Two-electron density-matrix bounds for GaS, (9e, 8o)

The bond length is set to 2.07 Å. H is the Coulomb Hamiltonian of 9 electrons in the 8 natural orbitals of a ²A₁ CASSCF/cc-pVDZ solution, with 19 inner orbitals (10 a₁, 1 a₂, 4 b₁, 4 b₂) kept full. This finite model is defined by its integrals in double precision, and its lower bounds say nothing about the continuum.

Orbitals (C2v labels; main atomic weights):
1 (a₁): mainly s (σ); S 3s 79%, Ga 4p 10%
2 (b₁), 3 (b₂): π; S 3p 82%, Ga 4p 17%
4 (a₁): σ; S 3p 48%, Ga 4s 41%
5 (a₁): nonbonding σ; Ga 4p 37%, Ga 4s 35%
6 (b₁), 7 (b₂): π*; Ga 4p 67%, S 3p 17%, non-valence 16%
8 (a₁): σ*; Ga 4p 38%, S 3p 22%, non-valence 21%

The determinant Φ with occupations |22221000⟩ and unpaired spins up lies at −2320.7483 hartree. E is H's lowest doublet eigenvalue, in millihartree (mEh) from there, and −E will be called the correlation energy. How closely does each positivity condition bound E, and what does it forbid?

Energy bounds are rounded outwards (lower ones down, upper ones up). The gaps and percentages that follow come from the printed numbers, and are rounded down where marked ≥.

⟨H⟩ is linear in the one- and two-electron density matrices (the moments), so its minimum under conditions that every state obeys is a lower bound, here certified in interval arithmetic. The minimizing moments are called the optimum. With annihilators a, occupations n = a†a and their total N, ⟨B†B⟩ ≥ 0 for any linear combination B of monomials aa (D), a†a† (Q) or a†a (G). For aaa (T1) or a†aa (T2), the three-electron terms cancel in ⟨B†B + BB†⟩ ≥ 0. With S_z = S = 1/2, the sum rules are ⟨X(N↑ − 5)⟩ = ⟨X(N↓ − 4)⟩ = ⟨XS₊⟩ = 0 for X = 1 or a†a. They fix 10 ↑↑, 20 ↑↓ and 6 ↓↓ electron pairs, and 3, 12 and 6 hole pairs. The 876 distinct moments fill blocks of these sizes.
operators | A₁ | A₂ | B₁ | B₂
D, Q, ΔS_z = 0 | 24 | 8 | 16 | 16
D, Q, ΔS_z = ±1 | 8 | 4 | 8 | 8
G, ΔS_z = 0 | 48 | 16 | 32 | 32
G, ΔS_z = ±1 | 24 | 8 | 16 | 16
T1, ΔS_z = ±1/2 | 64 | 48 | 56 | 56
T1, ΔS_z = ±3/2 | 12 | 16 | 14 | 14
T2, ΔS_z = ±1/2 | 224 | 144 | 184 | 184
T2, ΔS_z = ±3/2 | 64 | 48 | 56 | 56

H couples Φ by V = 113 mEh to a function with occupations |21121110⟩ that lies Δ = 790 above it, so those two alone reach about Δ/2 − √(V² + Δ²/4) = −16. Full CI (616 ²A₁ functions) gives a state Ψ with the leading weights |22221000⟩ 0.932, |21121110⟩ 0.0098, |22211001⟩ 0.0069, |20221200⟩ 0.0066, |22021020⟩ 0.0066, |21212100⟩ 0.0066 and occupations 1.996, 1.960, 1.960, 1.954, 1.012, 0.045, 0.045, 0.028. Ψ proves E ≤ −72.521 and is numerically exact, so a lower bound's gap to that is its own slack. Among cheaper upper bounds, CISD (79 functions) gives −66.8, CISDT (258 functions) gives −69.7 and CISDTQ (478 functions) gives −72.29, with excitations counted by orbital occupations.

In the ladder, Pauli caps each spin orbital at one electron. An eigenvalue is the least value of a condition's mean square over B with coefficients of norm 1, and the last column has those below −10⁻⁵ of the next two conditions, at each optimum.
conditions | E ≥ | gap | gap over −E | seconds | eigenvalues
D | −4263 | 4190.479 | 5778% | 0.5 | Q −3.3, G −15
D+Pauli | −2665 | 2592.479 | 3575% | 0.6 | Q −1.0, G −6.1
DQ | −469 | 396.479 | 547% | 0.7 | G −1.4, T1 −0.33
DG | −98.0 | 25.479 | 35% | 1.1 | Q −0.058, T1 −0.051
DQG | −82.75 | 10.229 | 14% | 1.1 | T1 −0.0095, T2 −0.014
DQG+T1 | −77.41 | 4.889 | 6.7% | 2.2 | T2 −0.0042
DQG+T2 | −72.874 | 0.353 | 0.49% | 14 | –
DQG+T1+T2 | −72.874 | 0.353 | 0.49% | 14 | –

D alone lets orbital 4 [σ] hold 4.28 electrons, and Pauli closes 38% of the D gap.

The D+Pauli optimum violates Q, for example on orbitals 4 [σ] and 5 [nonbonding σ]. For B = a†₄↑a†₅↑, B†B = (1−n₄↑)(1−n₅↑) = 1 − n₄↑ − n₅↑ + n₄↑n₅↑ has the rounded mean 0.000 in Ψ, but −0.900 in that optimum. In all, Q closes 85% of the D+Pauli gap. Imposing this inequality alone gives E ≥ −2638, or 1.2% of the gain from Q. All of Q on these 2 orbitals gives E ≥ −2532, or 6.1% of that gain.

The DQ optimum violates G, for example on orbitals 6, 7 [π*]. Take B₁ = a†₇↑a₆↓ and B₂ = a†₆↑a₇↓.
rounded mean of | Ψ | DQ
B₁†B₁ = n₆↓(1−n₇↑) = n₆↓ − n₆↓n₇↑ | 0.017 | 0.004
B₂†B₂ = (1−n₆↑)n₇↓ = n₇↓ − n₆↑n₇↓ | 0.017 | 0.004
B₁†B₂ = a†₆↓a₇↑a†₆↑a₇↓ = −a†₆↑a†₆↓a₇↓a₇↑ | −0.004 | −0.106
In the last column the cross term's size exceeds the Cauchy–Schwarz limit √(0.004×0.004) = 0.004. For B = B₁ + B₂, ⟨B†B⟩ = 0.004 + 0.004 − 2×0.106 = −0.204, against 0.026 in Ψ. In all, G closes 97% of the DQ gap. Imposing this 2×2 block alone gains next to nothing. All of G on these 2 orbitals gives E ≥ −465, or 1.0% of the gain from G.

The DG optimum violates Q, for example on orbitals 2, 3 [π]. For B = a†₂↓a†₃↓, B†B = (1−n₂↓)(1−n₃↓) = 1 − n₂↓ − n₃↓ + n₂↓n₃↓ has the mean 0.002 in Ψ, but −0.013 in that optimum. In all, Q closes 60% of the DG gap. Imposing this inequality alone gives E ≥ −97.8, or 1.3% of the gain from Q. All of Q on these 2 orbitals gives E ≥ −97.3, or 4.6% of that gain.

The DQG optimum violates T1, for example on orbitals 2 [π] and 6 [π*]. For B = a₆↓a₂↓a₂↑ (braces are anticommutators), {B†, B} = n₂↑n₂↓n₆↓ + (1−n₂↑)(1−n₂↓)(1−n₆↓) = 1 − n₂↑ − n₂↓ − n₆↓ + n₂↑n₂↓ + n₂↑n₆↓ + n₂↓n₆↓ has the mean 0.003 in Ψ, but −0.003 in that optimum. In all, T1 closes 52% of the DQG gap. Imposing this inequality alone gains next to nothing. All of T1 on these 2 orbitals gives E ≥ −82.73, or 0.4% of the gain from T1.

The DQG optimum violates T2, for example on orbitals 2, 3 [π] and 6, 7 [π*]. Take B₁ = a†₂↑a₃↓a₃↑ and B₂ = a†₆↑a₇↓a₃↑.
rounded mean of | Ψ | DQG
{B₁†, B₁} = (1−n₂↑)n₃↑n₃↓ + n₂↑(1−n₃↑)(1−n₃↓) = n₂↑ − n₂↑n₃↑ − n₂↑n₃↓ + n₃↑n₃↓ | 0.022 | 0.027
{B₂†, B₂} = n₃↑(1−n₆↑)n₇↓ + (1−n₃↑)n₆↑(1−n₇↓) | 0.011 | 0.000
{B₁†, B₂} = [n₃↑ + (1−n₃↑)]a†₃↓a†₆↑a₇↓a₂↑ = a†₃↓a†₆↑a₇↓a₂↑ | 0.012 | 0.013
In the last column B₂ has a mean square of about zero, which by Cauchy–Schwarz leaves no room for such a cross term. For B = B₁ − 2B₂, ⟨B†B + BB†⟩ = 0.027 + 4×0.000 − 4×0.013 = −0.025, against 0.018 in Ψ. In all, T2 closes 97% of the DQG gap. Imposing this 2×2 block alone gives E ≥ −82.71, or 0.4% of the gain from T2. All of T2 on these 4 orbitals gives E ≥ −81.55, or 12% of that gain.

The DQG+T1 optimum violates T2, for example on orbitals 2, 3 [π] and 6, 7 [π*]. Take B₁ = a†₇↑a₆↓a₃↓, B₂ = a†₇↑a₇↓a₂↓ and B₃ = a†₆↑a₇↓a₃↓.
rounded mean of | Ψ | DQG+T1
{B₁†, B₁} = n₃↓n₆↓(1−n₇↑) + (1−n₃↓)(1−n₆↓)n₇↑ = n₇↑ + n₃↓n₆↓ − n₃↓n₇↑ − n₆↓n₇↑ | 0.0226 | 0.0263
{B₂†, B₂} = n₂↓(1−n₇↑)n₇↓ + (1−n₂↓)n₇↑(1−n₇↓) | 0.0118 | 0.0103
{B₃†, B₃} = n₃↓(1−n₆↑)n₇↓ + (1−n₃↓)n₆↑(1−n₇↓) | 0.0031 | 0.0031
{B₁†, B₂} = [(1−n₇↑) + n₇↑]a†₃↓a†₆↓a₇↓a₂↓ = a†₃↓a†₆↓a₇↓a₂↓ | 0.0146 | 0.0159
{B₁†, B₃} = −[n₃↓ + (1−n₃↓)]a†₆↑a†₆↓a₇↓a₇↑ = −a†₆↑a†₆↓a₇↓a₇↑ | −0.0040 | −0.0055
{B₂†, B₃} = −[n₇↓ + (1−n₇↓)]a†₂↓a†₆↑a₇↑a₃↓ = −a†₂↓a†₆↑a₇↑a₃↓ | −0.0008 | −0.0010
For B = 2B₁ − 3B₂ + 2B₃, the last column gives ⟨B†B + BB†⟩ = 4×0.0263 + 9×0.0103 + 4×0.0031 − 12×0.0159 − 8×0.0055 + 12×0.0010 = −0.0125, against 0.0114 in Ψ. In all, T2 closes 93% of the DQG+T1 gap. Imposing this 3×3 block alone gains next to nothing. All of T2 on these 4 orbitals gives E ≥ −77.26, or 3.3% of the gain from T2.

The optima's moments, here and above, are uncertified. In this selection, n with no arrow counts both spins, and S is an orbital's spin.
rounded mean of | Ψ | DQG+T1+T2 | DQG+T1 | DQG | DQ
n₁ | 1.996 | 1.996 | 1.994 | 1.992 | 1.873
n₂, n₃ | 1.960 | 1.959 | 1.949 | 1.939 | 1.594
n₄ | 1.954 | 1.953 | 1.952 | 1.947 | 1.583
n₅ | 1.012 | 1.012 | 1.022 | 1.036 | 1.255
n₆, n₇ | 0.045 | 0.046 | 0.051 | 0.056 | 0.406
n₈ | 0.028 | 0.029 | 0.031 | 0.035 | 0.289
a†₆↑a†₆↓a₂↓a₂↑ | −0.083 | −0.084 | −0.089 | −0.094 | −0.311
a†₆↑a†₆↓a₄↓a₄↑ | −0.048 | −0.048 | −0.057 | −0.072 | −0.176
a†₈↑a†₈↓a₄↓a₄↑ | −0.046 | −0.046 | −0.053 | −0.049 | −0.139
S₂·S₆ | −0.015 | −0.015 | −0.016 | −0.013 | 0.022
S₅·S₈ | −0.004 | −0.004 | −0.006 | −0.008 | −0.058

So −72.874 ≤ E ≤ −72.521. CISD provably holds at least 66.8/82.75 ≥ 80.7% of the correlation energy by DQG, and 66.8/72.874 ≥ 91.6% by DQG+T1+T2.